Ground state of 9 logarithmic charges on the interval (0, 1) beside 2 fixed charges

9 classical unit charges move on the interval (0, 1), with the pair energy −ln|x − x′|. Each also has the energy U(x) = −(1/2) ln|x| − (1/2) ln|x − 1|, from a charge 1/2 fixed at 0 and a charge 1/2 fixed at 1. Find the lowest energy E₀, and how close small clusters come to it from below.

Bounds are rounded outwards (lower ones down, upper ones up). Gaps come from the printed bounds.

With the order fixed, every term is convex, so the energy lies above its tangent plane and a stationary point is that sector's minimum. Following Stieltjes, let y = Π(x − x_i). The force on x_i from the other mobile charges is y″/(2y′), and must equal U′ = −(1/2)/x − (1/2)/(x − 1). So (x² − x)y″ + (2x − 1)y′ vanishes at all 9 zeros of y, and is a multiple of y. The leading power fixes the factor as 90.

The operator acts as x ↦ 2x − 1, x² ↦ 6x² − 4x, x³ ↦ 12x³ − 9x², x⁴ ↦ 20x⁴ − 16x³, x⁵ ↦ 30x⁵ − 25x⁴, x⁶ ↦ 42x⁶ − 36x⁵, x⁷ ↦ 56x⁷ − 49x⁶, x⁸ ↦ 72x⁸ − 64x⁷, x⁹ ↦ 90x⁹ − 81x⁸. Matching powers from the top, each coefficient is the one before times −9/2, −32/17, −49/48, −3/5, −5/14, −8/39, −3/28, −1/22, −1/90, so y is proportional to the shifted Jacobi polynomial 48620x⁹ − 218790x⁸ + 411840x⁷ − 420420x⁶ + 252252x⁵ − 90090x⁴ + 18480x³ − 1980x² + 90x − 1, with zeros at 0.016, 0.082, 0.193, 0.338, 0.5, 0.662, 0.807, 0.918, 0.984.

The energy needs only symmetric functions. The discriminant Π(x_i − x_j)² is 2⁻⁶·3¹⁸·5⁻⁸·7⁷·11⁻⁹·13⁻¹¹·17⁻¹⁵, while |y(0)| = 2⁻²·5⁻¹·11⁻¹·13⁻¹·17⁻¹ and |y(1)| = 2⁻²·5⁻¹·11⁻¹·13⁻¹·17⁻¹. So
E₀ = 5 ln 2 − 9 ln 3 + 5 ln 5 − 3.5 ln 7 + 5.5 ln 11 + 6.5 ln 13 + 8.5 ln 17,
which lies between 48.757637 and 48.757638.

Cluster bounds, for comparison. Averaging over all subsets of m charges, E is 72/(m(m − 1)) times the mean energy of a subset in the weaker field tU, with t = (m − 1)/8. The same equation gives a subset's minimum, here for some of the m. The last column is the gap per pair, relative to the unit coupling.
m | t | polynomial | best positions | minimum | factor | lower bound | gap
2 | 1/8 | 20x² − 20x + 1 | 0.053, 0.947 | 0.48604 | 36 | 17.497 | 87%
3 | 1/4 | 56x³ − 84x² + 30x − 1 | 0.037, 0.5, 0.963 | 2.62386 | 12 | 31.486 | 48%
4 | 3/8 | 1840x⁴ − 3680x³ + 2280x² − 440x + 11 | 0.029, 0.302, 0.698, 0.971 | 6.30912 | 6 | 37.854 | 30%
6 | 5/8 | 144320x⁶ − 432960x⁵ + 488400x⁴ − 255200x³ + 60900x² − 5460x + 91 | 0.021, 0.153, 0.373, 0.627, 0.847, 0.979 | 18.43510 | 12/5 | 44.244 | 13%
8 | 7/8 | … | 0.017, 0.098, 0.234, 0.407, 0.593, 0.766, 0.902, 0.983 | 37.01786 | 9/7 | 47.594 | 3.2%